Casimir bounds for spins 1/2 on a pentagonal trapezohedron

All 12 sites have spin s = 1/2. H = Σ J Sᵢ·Sⱼ over 20 bonds:
J = 2 on 1–11, 2–12, 3–11, 4–12, 5–11, 6–12, 7–11, 8–12, 9–11, 10–12
J = 1 on 1–2, 1–10, 2–3, 3–4, 4–5, 5–6, 6–7, 7–8, 8–9, 9–10
Bound E₀, the lowest of its 4096 energies, by splitting H into solvable pieces.

Bounds are rounded outwards (lower ones down, upper ones up). Gaps, the slack and its shares come from the printed numbers.

If H is a sum of pieces, E₀ is at least the sum of their lowest eigenvalues. S(A) sums the spins on the sites A, so S(A)² = Σ s(s+1) + 2Σ Sᵢ·Sⱼ. Two such spins of sizes a and b, coupled to c (written a ⊗ b → c), have S(A)·S(B) = [c(c+1) − a(a+1) − b(b+1)]/2. Images are under the 20 symmetries generated by (2 10)(3 9)(4 8)(5 7) and (1 2 3 4 5 6 7 8 9 10)(11 12).

Minimizing each bond, E₀ ≥ −10×(1/2)×(1/2 + 1) − 10×2×(1/2)×(1/2 + 1) = −22.5. That would need S₁₁·S(1,3,5,7,9) = −5×0.75 = −3.75, below its minimum −1.75.

A star is a site with some of its neighbours. A linear program shares the couplings among stars:
  1.5 S₁₁·S(1,3,5,7,9) ≥ −1.5×(1/2)×(5/2 + 1) = −2.625; likewise S₁₂·S(2,4,6,8,10)
  0.5 S₁·S(2,10,11) ≥ −0.5×(1/2)×(3/2 + 1) = −0.625 [10 images]
Pairs in several pieces get their full J: 2×0.5 = 1 on 1–2; 1.5 + 0.5 = 2 on 1–11 (and pairs equivalent by symmetry). So E₀ ≥ −2×2.625 − 10×0.625 = −11.5. Bicliques such as S(1,3)·S(2,11) gain nothing.

Any state's mean energy bounds E₀ from above. A collinear state with 2, 4, 6, 8, 10, 11 down satisfies every bond and gives −10×0.5 − 10×0.25 = −7.5. In a coupled state Sᵢ acts as gᵢS(A) (projection theorem), with g = 1 at first. Joining A to B adds the energy K times the product S(A)·S(B), where K = Σ J gᵢgⱼ over the bonds between them:
  Align S(1,3,5,7,9) to 5/2: g = 1/5.
  Align S(2,4,6,8,10) to 5/2: g = 1/5.
  S(1,3,5,7,9) with S₁₁, 5/2 ⊗ 1/2 → 2: product (6 − 8.75 − 0.75)/2 = −1.75, K = 5×2×(1/5) = 2, energy −3.5; g scales by (8.75 − 1.75)/6 = 7/6 and −1/6.
  S(1,3,5,7,9,11) with S₁₂, 2 ⊗ 1/2 → 5/2: product (8.75 − 6 − 0.75)/2 = 1, K = 0, energy 0; g scales by (6 + 1)/8.75 = 4/5 and 1/5.
  S(1,3,5,7,9,11,12) with S(2,4,6,8,10), 5/2 ⊗ 5/2 → 0: product (0 − 8.75 − 8.75)/2 = −8.75, K = 10×1×(14/75)×(1/5) + 5×2×(1/5)×(1/5) = 58/75, energy −203/30.
So E₀ ≤ −3.5 − 203/30 = −154/15, with S = 0.

method | certified E₀ | relative gap to −10.784
20 bonds | ≥ −22.500 | 109%
+ 92 stars | ≥ −11.500 | 6.6%
+ 10 bicliques | ≥ −11.500 | 6.6%
+ mixtures of S(A)², S(B)², S(A)·S(B) on pairs, ≤ 6 connected sites, stars or bicliques (<0.1 s) | ≥ −11.500 | 6.6%
SDP, ⟨O†O⟩ ≥ 0 for O linear in the spins (8 moments, <0.1 s) | ≥ −22.501 | 109%
SDP, O quadratic (107 moments, 0.2 s) | ≥ −10.848 | 0.59%
collinear | ≤ −7.500 | 30%
coupled | ≤ −10.266 | 4.8%
diagonalization (blocks ≤ 297, <0.1 s) | −10.785 to −10.784 | 0

Uncertified ⟨Sᵢ·Sⱼ⟩, averaged over images, in the ground state (coupled state in brackets): −0.404 (−0.327) on 1–2, −0.337 (−0.350) on 1–11. The last split's slack, −10.784 + 11.5 = 0.716, divides among its pieces by how far their means in that state (from unrounded correlations) exceed their minima:
piece | mean | minimum | share with images
0.5 S₁·S(2,10,11) | −0.5724 | −0.625 | 73%
1.5 S₁₁·S(1,3,5,7,9) | −2.530 | −2.625 | 27%

Diagonalization finds S = 0 for the ground state. It puts other total spins, led by 1, above −10.160, so at least 0.624 higher.